Exactly solvable pieces for the spin-1 Heisenberg model on the bilayer triangular lattice, J = (1, 1/3)

Spins 1 sit on the infinite bilayer triangular lattice. Its 2D cell has two sites (A1, A2), and A1(1,0) is A1 shifted by (1,0) cells. Each cell's seven bonds form two symmetry classes:
class 1, J₁ = 1: A1–A1(1,0), A1–A1(0,1), A1–A1(1,−1), A2–A2(1,0), A2–A2(0,1), A2–A2(1,−1) (in a layer, making separate nets)
class 2, J₂ = 1/3: A1–A2 (rungs, making dimers)
H = Σ J Sᵢ·Sⱼ counts each bond once, with ħ = 1. Bound the ground-state energy per site, e.

Decimal bounds are rounded outwards (lower ones down, upper ones up). Gaps and percentages come from the printed numbers.

Let cₖ be the mean of ⟨S·S⟩ over class k. The classes have 3 and 1/2 bonds per site, so e = 3c₁ + (1/6)c₂. An operator inequality on a small piece, averaged over its symmetry copies, constrains c₁ and c₂ in any state. Minimizing e under such constraints gives a lower bound. A piece's sites are numbered as listed, and a sum of spins shares its letter with its quantum number.

Single bonds allow −2 ≤ c₁, c₂ ≤ 1, so e ≥ −19/3, with the optimum c = (−2, −2).

Stars.
(a) On the six-arm star {A1, A1(1,0), A1(−1,0), A1(0,1), A1(0,−1), A1(1,−1), A1(−1,1)}, K = S₂+…+S₇ and T = S₁+K give S₁·K = (1/2)T(T+1) − (1/2)K(K+1) − 1, with minimum −7 at (K, T) = (6, 5) (next −6 at (5, 4), then −5 at (4, 3)). Its six bonds of class 1 give 6c₁ ≥ −7, which the last optimum's −12 violates.
(b) On the seven-arm star {A1, A2, A1(1,0), A1(−1,0), A1(0,1), A1(0,−1), A1(1,−1), A1(−1,1)}, K = S₂+…+S₈ and T = S₁+K give S₁·K = (1/2)T(T+1) − (1/2)K(K+1) − 1, with minimum −8 at (K, T) = (7, 6) (next −7 at (6, 5), then −6 at (5, 4)). Its bonds 1–3, 1–4, 1–5, 1–6, 1–7, 1–8 (class 1) and 1–2 (class 2) give 6c₁ + c₂ ≥ −8, which the last optimum's −14 violates.
By (a) and (b), e = (1/3)(6c₁) + (1/6)(6c₁ + c₂) ≥ −7/3 − 4/3 = −11/3, now at c = (−7/6, −1).

Simplices.
(c) On the triangle {A1, A1(1,0), A1(0,1)}, T = S₁+S₂+S₃ gives S₁·S₂ + S₁·S₃ + S₂·S₃ = (1/2)T(T+1) − 3, with minimum −3 at T = 0 (next −2 at 1, then 0 at 2). Its three bonds of class 1 give 3c₁ ≥ −3, which the last optimum's −7/2 violates.
By (b) and (c), e = (1/6)(6c₁ + c₂) + (2/3)(3c₁) ≥ −4/3 − 2 = −10/3, now at c = (−1, −2).

Complete multipartite pieces gain nothing, as c = (−1, −2) still satisfies both inequalities kept for these pieces: 4c₁ ≥ −6, from equal weights on the square {A1, A1(1,0), A1(0,1), A1(1,−1)} (opposite corners first); and 2c₁ + 2c₂ ≥ −6, from equal weights on the square {A1, A2(1,0), A2, A1(1,0)} (opposite corners first).

Pieces with weighted inner bonds.
(d) On the three-triangle windmill {A1, A1(1,0), A1(0,1), A1(−1,0), A1(−1,1), A1(0,−1), A1(1,−1)}, K = S₂+S₃, L = S₄+S₅, M = S₆+S₇, N = K+L+M and T = S₁+N give 2S₁·N + S₆·S₇ + S₄·S₅ + S₂·S₃ = T(T+1) − N(N+1) + (1/2)M(M+1) + (1/2)L(L+1) + (1/2)K(K+1) − 8, with minimum −11 at (K, L, M, N, T) = (1, 1, 1, 3, 2), (1, 1, 2, 4, 3), (1, 2, 2, 5, 4) and (2, 2, 2, 6, 5) (next −10), up to swapping like groups of sites. Its nine bonds of class 1, counted with their weights, give 15c₁ ≥ −11, which the last optimum's −15 violates.
(e) On the 8-site piece {A1, A2, A1(1,0), A1(0,1), A1(−1,0), A1(−1,1), A1(0,−1), A1(1,−1)}, K = S₃+S₄, L = S₅+S₆, M = S₇+S₈, N = S₂+K+L+M and T = S₁+N give 2S₁·N + S₇·S₈ + S₅·S₆ + S₃·S₄ = T(T+1) − N(N+1) + (1/2)M(M+1) + (1/2)L(L+1) + (1/2)K(K+1) − 8, with minimum −13 at (K, L, M, N, T) = (1, 1, 1, 4, 3), (1, 1, 2, 5, 4), (1, 2, 2, 6, 5) and (2, 2, 2, 7, 6) (next −12), up to swapping like groups of sites. Its bonds 1–3, 1–4, 1–5, 1–6, 1–7, 1–8, 3–4, 5–6, 7–8 (class 1) and 1–2 (class 2), counted with their weights, give 15c₁ + 2c₂ ≥ −13, which the last optimum's −19 violates.
By (d) and (e), e = (7/60)(15c₁) + (1/12)(15c₁ + 2c₂) ≥ −77/60 − 13/12 = −71/30, now at c = (−11/15, −1).

Trial states give upper bounds.
Point the spins in a plane, with A1 at 0°, A2 at 180°, and turn them by 120° and 240° per cell along the two axes. Then c₁ = cos 120° and c₂ = cos 180°, so e ≤ −5/3 < −1.6666.
Put A2 down and A1 up, reversing with each step along the second axis. Then 4 of 6 and 1 of 1 bonds are antiparallel, so c = (−1/3, −1) and e ≤ −7/6 < −1.1666.
On each antiparallel bond of class 1, with i up and j down, now apply exp(−2iθ SˣᵢSʸⱼ), and write s = sin θ, u = cos θ. These gates commute, and a partner of spin S shortens a site's mean spin by u^(2S). Summing 2S over a site's partners gives m = 8. With g = uᵐ⁻¹, a gated bond's ⟨S·S⟩ is multiplied by gᵢgⱼ + s(gᵢ + gⱼ), and any other's by u^(2S) for each partner that its ends don't share:
  c₁ = (1/3)u⁸ − (2/3)u¹⁴ − (4/3)su⁷
  c₂ = −u¹⁶
At s = 0.16, c ≈ (−0.45033, −0.81264) and e ≤ −1.4864.
Or isolate the braced squares {A1, A1(1,0), A1(0,1), A1(1,−1)} and {A2, A2(1,0), A2(0,1), A2(1,−1)}, repeated by (2,−2) and (1,1). Rotation-averaged ground states make all other bonds vanish. On {A1, A1(1,0), A1(0,1), A1(1,−1)}, K = S₃+S₄ and T = S₁+S₂+K give S₁·S₂ + S₁·K + S₂·K = (1/2)T(T+1) − (1/2)K(K+1) − 2, with minimum −5 at (K, T) = (2, 0). So e ≤ (−2 × 5)/8 = −5/4 = −1.25.

Each row keeps the pieces above it, except in the last column. Gaps run from the exact fractions above to the −5/3 of the coplanar state, relative to its magnitude.
pieces added | inequalities kept for these pieces (the strongest for each left side) | e ≥ | gap | e ≥ from these and single bonds
single bonds | 4 | −6.3334 | 280% | −6.3334
stars | 5 | −3.6667 | 120% | −3.6667
simplices | 1 | −3.3334 | 100% | −3.3334
complete multipartite pieces | 2 | −3.3334 | 100% | −4.7500
pieces with weighted inner bonds | 16 | −2.3667 | 42% | −2.3667
The last column also rests on:
  for simplices, e = (1/6)c₂ + (3c₁) ≥ −1/3 − 3 = −10/3
  for complete multipartite pieces, e = (17/24)(4c₁) + (1/12)(2c₁ + 2c₂) ≥ −17/4 − 1/2 = −19/4
Of the inequalities kept in all rows together, 17 aren't printed above, as no bound in the table needs them.

So −2.3667 ≤ e ≤ −1.6666. The coplanar state, with c = (−1/2, −1), leaves slack 7/2 in (d) and 7/2 in (e). Multiplied by 7/60 and 1/12, that is 58% and 42% of the gap of 7/10. With e ≤ −5/3, single bonds and the lettered inequalities force −0.734 ≤ c₁ ≤ −0.444.

Varying J₂ alone needs no new inequality. The bound is then a broken line:
J₂ | optimal c | e ≥
0 to 4/5 | (−11/15, −1) | −11/5 − (1/2)J₂
4/5 to 2 | (−3/5, −2) | −9/5 − J₂